Bounds without integrals for a hindered plane rotor

(a) A plane rotor has H = −d²/dθ² + V with V = −(1/2) cos θ − (1/2) cos 2θ, on 2π-periodic functions and in units of its rotational constant. E₀ is its lowest energy. Enclose E₀ between the extremes of local energies.
(b) As in (a), with V = −(1/2) cos θ − cos 2θ.
(c) As in (a), with V = −(1/2) cos θ − 2 cos 2θ.

Bounds are rounded outwards (lower ones down, upper ones up). Gaps and percentages come from the rounded numbers as printed.

(a) The ground state has no node, so work among states even in θ. With c = cos θ ∈ [−1, 1], V = −c² − c/2 + 1/2.

The positive function φ = exp(−∫W dθ) has the local energy U = Hφ/φ = V + W′ − W². Barta's inequality gives E₀ ≥ inf U. If φ has finite energy, its energy is an average of U, so E₀ ≤ sup U too.

With W = (bc + a) sin θ, U = b²c⁴ + 2abc³ + (a² − b² + 2b − 1)c² + (−2ab + a − 1/2)c − a² − b + 1/2, and inf U is largest near a = 0.519 and b = 0.274. For W = (3c/10 + 1/2) sin θ,
  W′ = 3c²/5 + c/2 − 3/10 and W² = −9c⁴/100 − 3c³/10 − 4c²/25 + 3c/10 + 1/4
  U = 9c⁴/100 + 3c³/10 − 6c²/25 − 3c/10 − 1/20
  U + 13/50 = (c − 3/4)²[(c + 1)(9c/100 + 69/200) + 27/1600] + (33/5120 − 3c/1600) ≥ 0
so E₀ ≥ −13/50 = −0.26.

The same form can make sup U small instead. For W = (5c/48 + 3/4) sin θ,
  W′ = 5c²/24 + 3c/4 − 5/48 and W² = −25c⁴/2304 − 5c³/32 − 1271c²/2304 + 5c/32 + 9/16
  U = 25c⁴/2304 + 5c³/32 − 553c²/2304 + 3c/32 − 1/6
  −7/48 − U = (1 − c)[(49/768)(c − 4/7)² + c²(25c/2304 + 119/1152)] ≥ 0
so E₀ ≤ −7/48 < −0.145. Here φ is smooth and bounded.

So −0.260 ≤ E₀ ≤ −0.145, a gap of 14% of the zero-point energy (0.816). Numerically (uncertified) E₀ ≈ −0.1844. On the same scale the lower bound misses it by 9.3%, and the upper by 4.8%.

(b) With c = cos θ ∈ [−1, 1], V = −2c² − c/2 + 1.

With W = (bc + a) sin θ, U = b²c⁴ + 2abc³ + (a² − b² + 2b − 2)c² + (−2ab + a − 1/2)c − a² − b + 1, and inf U is largest near a = 0.536 and b = 0.585. For W = (5c/8 + 1/2) sin θ,
  W′ = 5c²/4 + c/2 − 5/8 and W² = −25c⁴/64 − 5c³/8 + 9c²/64 + 5c/8 + 1/4
  U = 25c⁴/64 + 5c³/8 − 57c²/64 − 5c/8 + 1/8
  U + 19/40 = 25c⁴/64 + 5c³/8 − 57c²/64 − 5c/8 + 3/5 = (c − 4/5)²(c + 1)(25c/64 + 55/64) + (1/20)(1 − c) ≥ 0
so E₀ ≥ −19/40 = −0.475.

The same form can make sup U small instead. For W = (7c/48 + 13/12) sin θ,
  W′ = 7c²/24 + 13c/12 − 7/48 and W² = −49c⁴/2304 − 91c³/288 − 295c²/256 + 91c/288 + 169/144
  U = 49c⁴/2304 + 91c³/288 − 427c²/768 + 77c/288 − 23/72
  −13/48 − U = (1 − c)[(63/256)(c − 4/9)² + c²(49c/2304 + 35/384)] ≥ 0
so E₀ ≤ −13/48 < −0.270. Here φ is smooth and bounded.

So −0.475 ≤ E₀ ≤ −0.270, a gap of 17% of the zero-point energy (1.18). Numerically (uncertified) E₀ ≈ −0.3194. On the same scale the lower bound misses it by 13%, and the upper by 4.2%.

(c) With c = cos θ ∈ [−1, 1], V = −4c² − c/2 + 2.

With W = (bc + a) sin θ, U = b²c⁴ + 2abc³ + (a² − b² + 2b − 4)c² + (−2ab + a − 1/2)c − a² − b + 2, and inf U is largest near a = 0.556 and b = 1.09. For W = (6c/5 + 2/5) sin θ,
  W′ = 12c²/5 + 2c/5 − 6/5 and W² = −36c⁴/25 − 24c³/25 + 32c²/25 + 24c/25 + 4/25
  U = 36c⁴/25 + 24c³/25 − 72c²/25 − 53c/50 + 16/25
  U + 51/50 = (c − 7/8)²[(36/25)(c + 29/24)² + 1/200] + (1189/25600 − 29c/800) ≥ 0
so E₀ ≥ −51/50 = −1.02.

The same form can make sup U small instead. For W = (c/8 + 5/3) sin θ,
  W′ = c²/4 + 5c/3 − 1/8 and W² = −c⁴/64 − 5c³/12 − 1591c²/576 + 5c/12 + 25/9
  U = c⁴/64 + 5c³/12 − 569c²/576 + 3c/4 − 65/72
  −17/24 − U = (1 − c)[(25/63)(c − 7/10)² + c²(c/64 + 143/4032)] ≥ 0
so E₀ ≤ −17/24 < −0.708. Here φ is smooth and bounded.

So −1.020 ≤ E₀ ≤ −0.708, a gap of 18% of the zero-point energy (1.76). Numerically (uncertified) E₀ ≈ −0.7379. On the same scale the lower bound misses it by 16%, and the upper by 1.7%.